First hole band in a continuum model of twisted bilayer MoS₂ at 3.7°

Take a moiré period of 4.9 nm and a mass of 0.55 mₑ, rounded so that a wave p = (h, j), in reciprocal vectors 60° apart, costs 152|p|² = 152(h² + hj + j²) meV. Summing over g = (1, 0), (−1, 1), (0, −1), and with illustrative couplings, one valley's holes see −42 Σ cos(g·r + 128°) in layer 1 and −42 Σ cos(g·r − 128°) in layer 2. Tunnelling out of layer 2 multiplies by −24 Σ exp(iq·r), over q = (−1/3, −1/3), (2/3, −1/3), (−1/3, 2/3). Bloch vector k has p = k + G + K in layer 1 and k + G − K in layer 2, with K = (1/3, 1/3). G is any reciprocal vector. With bands E₁(k) ≤ E₂(k) ≤ …, bound the first one's width W and the gap Δ = min E₂ − max E₁, and test whether the band is topological.

Bounds not marked as approximate are rounded outwards (lower ones down, upper ones up), scaled squared distances up and margins down. Percentages and bounds on W and Δ come from the printed numbers.

The potential is at least −124.8 and the tunnelling at most 72 in norm, so H ≥ 152|p|² − 196.8. Using that on the waves beyond a cutoff, in the Schur complement, gives a lower matrix to set against Ritz's. At Γ and ±K, combine each wave with its turns by 120°, which takes (1, 0) to (−1, 1), and by 240°, weighted by 1, ωᵐ and ω²ᵐ, with ω = exp(2πi/3). H conserves this rotation index m, and the waves with |p|² ≤ 1/3 give these small matrices:

k | m | layer: diagonal entry | size of coupling | lowest level ≤ | with more waves
Γ | 0 | 1: 152/3 − 42 cos 128° ≈ 76.52; 2: 152/3 − 42 cos 128° ≈ 76.52 | 48 | 28.6 | [25.5, 25.6]
Γ | 1 | 1: 152/3 − 42 cos 248° ≈ 66.4001; 2: 152/3 − 42 cos 248° ≈ 66.4001 | 24 | 42.5 | [30.0, 30.1]
Γ | 2 | 1: 152/3 − 42 cos 8° ≈ 9.08; 2: 152/3 − 42 cos 8° ≈ 9.08 | 24 | −14.9 | [−19.5, −19.4]
K | 0 | 1: 152/3 − 42 cos 128° ≈ 76.52; 2: 0 | 24√3 | −18.2 | [−31.7, −31.6]
K | 1 | 1: 152/3 − 42 cos 8° ≈ 9.08 | – | 9.1 | [−7.9, −7.8]
K | 2 | 1: 152/3 − 42 cos 248° ≈ 66.4001 | – | 66.5 | [47.8, 47.9]

Inversion with the layers swapped gives −K the levels of K, with the same m. In the whole zone |k| ≤ 1/√3, and one lower matrix serves for all levels below 8 if the omitted waves lie higher:

waves | omitted waves at least | upper − lower for E₁ and E₂ at the corners
24 | 152(√(13/3) − 1/√3)² − 196.8 ≈ 147 | up to about 2.7
42 | 152(√(19/3) − 1/√3)² − 196.8 ≈ 375 | up to about 0.079
72 | 152(√(31/3) − 1/√3)² − 196.8 ≈ 860 | up to about 0.00025

The symmetry k → −k, the rotations and a mirror with complex conjugation leave 1/12 of the zone, a triangle with corners Γ = (0, 0), M = (1/2, 0) and K = (1/3, 1/3). Cut it into cells, and let μ ≤ E₁ be the lower matrix's least eigenvalue. For any point c, μ − 152|k − c|² is concave in k, so its least value at the corners bounds the whole cell. With rounded entries, four triangles give E₁ ≥ −33.6:

corners | μ there | c | 152 × squared distance to c | least difference
Γ, (1/4, 0), (1/6, 1/6) | −19.5, −24.3, −25.8 | (0.13, 0.12) | 7.2, 2.2, 0.8 | −26.7
(1/6, 1/6), (1/3, 1/12), K | −25.8, −27.8, −31.7 | (0.3, 0.27) | 6.5, 4.6, 1.1 | −32.8
(1/4, 0), M, (1/6, 1/6) | −24.3, −28.5, −25.8 | (0.37, 0.07) | 4.3, 2.0, 4.8 | −30.6
(1/3, 1/12), M, K | −27.8, −28.5, −31.7 | (0.4, 0.21) | 4.4, 5.1, 1.8 | −33.6

From above, freeze each cell's lowest state at its centre. Its energy is convex in k, so the corners prove E₁ ≤ −15.7:

corners | frozen state's energy there
Γ, (1/4, 0), (1/12, 1/12) | −15.7, −21.0, −20.8
(1/12, 1/12), (1/4, 0), (1/6, 1/6) | −20.0, −22.7, −24.4
(1/6, 1/6), M, K | −23.1, −24.1, −29.0
(1/4, 0), M, (1/6, 1/6) | −22.7, −25.5, −23.1

E₂ is bounded from below like E₁, after adding to the lower matrix a large multiple of the projector on the centre's lowest state, which has rank one. Conversely, E₁ ≤ −31.682 at K, E₁ ≥ −19.470 at Γ and E₂ ≤ −12.137 at M, so Δ ≤ 7.333 and W ≥ 12.212. The slack is the distance to that, as a share of it. Now bisect the worst cell repeatedly, each half keeping its parent's bound if that is better. Here the corner values and distances aren't rounded.

triangles, at most | min E₁ ≥ | max E₁ ≤ | min E₂ ≥ | W ≤ | slack | time
4 | −33.5 | −15.7 | −15.6 | 17.8 | 46% | 0.2 s
16 | −31.695 | −19.468 | −12.246 | 12.227 | 0.12% | 0.7 s
64 | −31.695 | −19.468 | −12.138 | 12.227 | 0.12% | 1.6 s

So 12.212 ≤ W ≤ 12.227 and 7.330 ≤ Δ ≤ 7.333 meV. The band is isolated, with Δ/W ≥ 0.59, and has m = 2, 0 and 0 at Γ, K and −K. Up to sign, their sum is the Chern number modulo 3, so it isn't zero.

As the bias (half of which is added to layer 1, and half taken from the last layer) varies from its 0 meV, these are the lowest state's m and the least margin by which it lies below the next:

bias | Γ | K | −K
0 | 2, by 26 | 0, by 23 | 0, by 23
5 | 2, by 26 | 0, by 28 | 0, by 19
15 | 2, by 30 | 0, by 37 | 0, by 10
40 | 2, by 46 | 0, by 59 | 1, by 9.1
80 | 2, by 56 | 0, by 95 | 1, by 34

So bands 1 and 2 touch at −K between 15 and 40.